Ground-state phase diagram of the hard-core lattice gas on the rectangular lattice

The infinite rectangular lattice consists of the integer points (x, y), with metric R² = x² + 2y². Each site has an occupation n = 0 or 1, and H = Σ V nᵢnⱼ − Σ μ nᵢ, counting each pair once, with couplings labelled by symmetry class. No two particles may form a pair of class 1 or 2.

class | R² | example | pairs per site
1 | 1 | (0,0) to (1,0) | 1
2 | 2 | (0,0) to (0,1) | 1
3 | 3 | (0,0) to (1,1) | 2
5 | 6 | (0,0) to (2,1) | 2

Bound the ground-state energy per site, E₀, for all real V₃, V₅ and μ.

With spatial averages θ = ⟨n⟩ and P = ⟨nᵢnⱼ⟩, the energy per site is E = −μθ + 2V₃P₃ + 2V₅P₅. An inequality that holds in every state of a small cluster can be averaged over all the cluster's symmetry images. That makes it a linear constraint on these moments in any configuration, periodic or not. Below, a, b, c, … are the values on a cluster's sites, in order, and brackets give the classes of their pairs.

On the triangle a (0,0), b (1,0), c (2,1) [ab excluded; bc in class 3; ac in 5], the integer N = a+b−c has ⟨N⟩ = θ and ⟨N²⟩ = 3θ − 2P₃ − 2P₅, so N(N−1) ≥ 0 gives L₁ = θ − P₃ − P₅ ≥ 0.
On the rectangle a (0,0), b (1,0), c (0,1), d (1,1) [ab, ac, bd, cd excluded; ad, bc in 3], N = a+b+c+d has ⟨N⟩ = 4θ and ⟨N²⟩ = 4θ + 4P₃, so (N−1)(N−2) ≥ 0 gives L₂ = 1 − 4θ + 2P₃ ≥ 0.

These, with the obvious P₃ ≥ 0 and P₅ ≥ 0, enclose a polytope with 4 vertices. As E is linear, its least value at a vertex bounds E₀ from below.

vertex | k with Lₖ = 0 | θ | P₃ | P₅ | E
I | 1 | 0 | 0 | 0 | 0
II | 1, 2 | 1/2 | 1/2 | 0 | (2V₃ − μ)/2
III | 1, 2 | 1/4 | 0 | 1/4 | (2V₅ − μ)/4
IV | 2 | 1/4 | 0 | 0 | −μ/4

Periodic structures realize these:
I: the empty lattice.
II: particles only where x + y ≡ 0 mod 2 (2-site cell).
III: particles only where x + 2y ≡ 0 mod 4 (4-site cell).
IV: particles only where 2x + y ≡ 0 mod 4 (4-site cell).

As all 4 are realized, the bound is always exact. A realized vertex is a ground state wherever no adjacent vertex (in brackets) is lower:
I: 2V₃ ≥ μ (II), 2V₅ ≥ μ (III), μ ≤ 0 (IV).
II: μ ≥ 2V₃ (I), 2V₅ + μ ≥ 4V₃ (III), μ ≥ 4V₃ (IV).
III: μ ≥ 2V₅ (I), 4V₃ ≥ 2V₅ + μ (II), V₅ ≤ 0 (IV).
IV: μ ≥ 0 (I), 4V₃ ≥ μ (II), V₅ ≥ 0 (III).

The last table starts from the box in which each moment has its own range, and admits the Lₖ by cluster size. It counts the region's vertices and those that a structure realizes. The searches whose results were kept took under 0.01 s, with candidate clusters and inequalities already listed.

inequalities | vertices | realized | relative volume
none | 8 | 1 | 192
up to 3 sites | 4 | 1 | 32.0
up to 4 sites | 4 | 4 | 1.00